Relaxation rate of a birth–death process with stimulated and spontaneous emission

A count n = 0, 1, 2, … rises by one at rate b(n) = 2(n + 1) (stimulated and spontaneous emission) and falls by one at rate d(n) = 4n + 12n²/(n² + 4) (decay + sigmoidal predation). Bound the generator's gap Δ, with no cut-off on n.

Bounds are rounded outwards (lower ones down, upper ones up), and the constant B in Hardy's inequality is rounded up. Percentages come from the printed bounds.

For any observable f, the differences f(n+1) − f(n) decay under a tridiagonal matrix whose row n is −d(n), a(n) = b(n) + d(n+1), −b(n+1). Constants drop out, so its lowest level is Δ. A positive trial vector with successive ratios v(n) gives Chen's Barta-type bound Δ ≥ inf κ(n), κ = a(n) − d(n)/v(n−1) − b(n+1)v(n).
With v = 1, κ = (2n⁴ + 4n³ + 18n² + 112n + 88)/[(n² + 2n + 5)(n² + 4)], and runs 4.4, 5.6, 56/13, 214/65, 2.74, 2.46, …. Its infimum is the limit n → ∞, so Δ ≥ 2.
With v = 10/9, κ = (8n⁵ + 140n⁴ + 320n³ + 964n² + 5040n + 3560)/[45(n² + 2n + 5)(n² + 4)], and runs 178/45, 418/75, 4.82, 4.21, 3.97, 3.93, 4.00, 4.11, …. Its least value is at n = 5, so Δ ≥ 3.93.

From π(n+1)/π(n) = b(n)/d(n+1), the equilibrium π runs 0.694, 0.217, 0.062, 0.018, 0.0057, …, with median 0. Hardy's inequality gives Δ ≥ 1/(4B), where B is the largest product of a tail's probability and the resistance Σ1/(πb) between it and the median. From the unrounded π, the largest is 0.306 × 0.720 for n ≥ 1. So Δ ≥ 1/(4 × 0.221) ≥ 1.13.

To force κ ≥ x, take p(n) = b(n+1)v(n) from the pivots p(n) = a(n) − x − b(n)d(n)/p(n−1):
n | b | d | a | p at x = 4.5, rounded down | at 4.6, up
0 | 2 | 0 | 8.4 | 3.9 | 3.8
1 | 4 | 6.4 | 18 | 6.93 | 6.67
2 | 6 | 14 | 342/13 | 9.68 | 9.12
3 | 8 | 264/13 | 33.6 | 12.3 | 11.2
4 | 10 | 25.6 | 1170/29 | – | 12.9
5 | 12 | 880/29 | 46.8 | – | 14
6 | 14 | 34.8 | 2814/53 | – | 13.7
7 | 16 | 2072/53 | 1008/17 | – | 9.04
8 | 18 | 736/17 | 5562/85 | – | −25.3
As p(3) ≥ (6/5)b(4), continue with v = 6/5. Then κ(4 + j) − 4.5 ≥ (8j⁵ + 137j⁴ + 906j³ + 2313j² + 2096j + 1940)/[30(j² + 10j + 29)(j² + 8j + 20)] ≥ 0, so Δ ≥ 4.5. The pivot −25.3 shows that a finite block has a level at or below 4.6, so Δ ≤ 4.6.

The same two tests, with x optimized:
pivots kept | tail v | Δ ≥ | Δ ≤ | width over the best upper bound | seconds
3 | 6/5 | 4.516 | 5.42 | 20% | 0.1
6 | 7/6 | 4.5503 | 4.72 | 3.7% | 0.1
9 | 9/8 | 4.5569 | 4.587 | 0.66% | 0.1
11 | 10/9 | 4.55753 | 4.5673 | 0.21% | 0.1
14 | 11/10 | 4.55779 | 4.5595 | 0.038% | 0.1
17 | 11/10 | 4.55785 | 4.55814 | 0.0064% | 0.1
20 | 11/10 | 4.55787 | 4.55792 | 0.0011% | 0.1

So 4.55787 ≤ Δ ≤ 4.55792, a width of 0.0011% of the upper bound. Hardy reaches 25% of that bound, and v = 10/9 reaches 86%. The test function n has ⟨b⟩/Var n ≈ 2.87/0.625, about 1.01 times that bound (uncertified).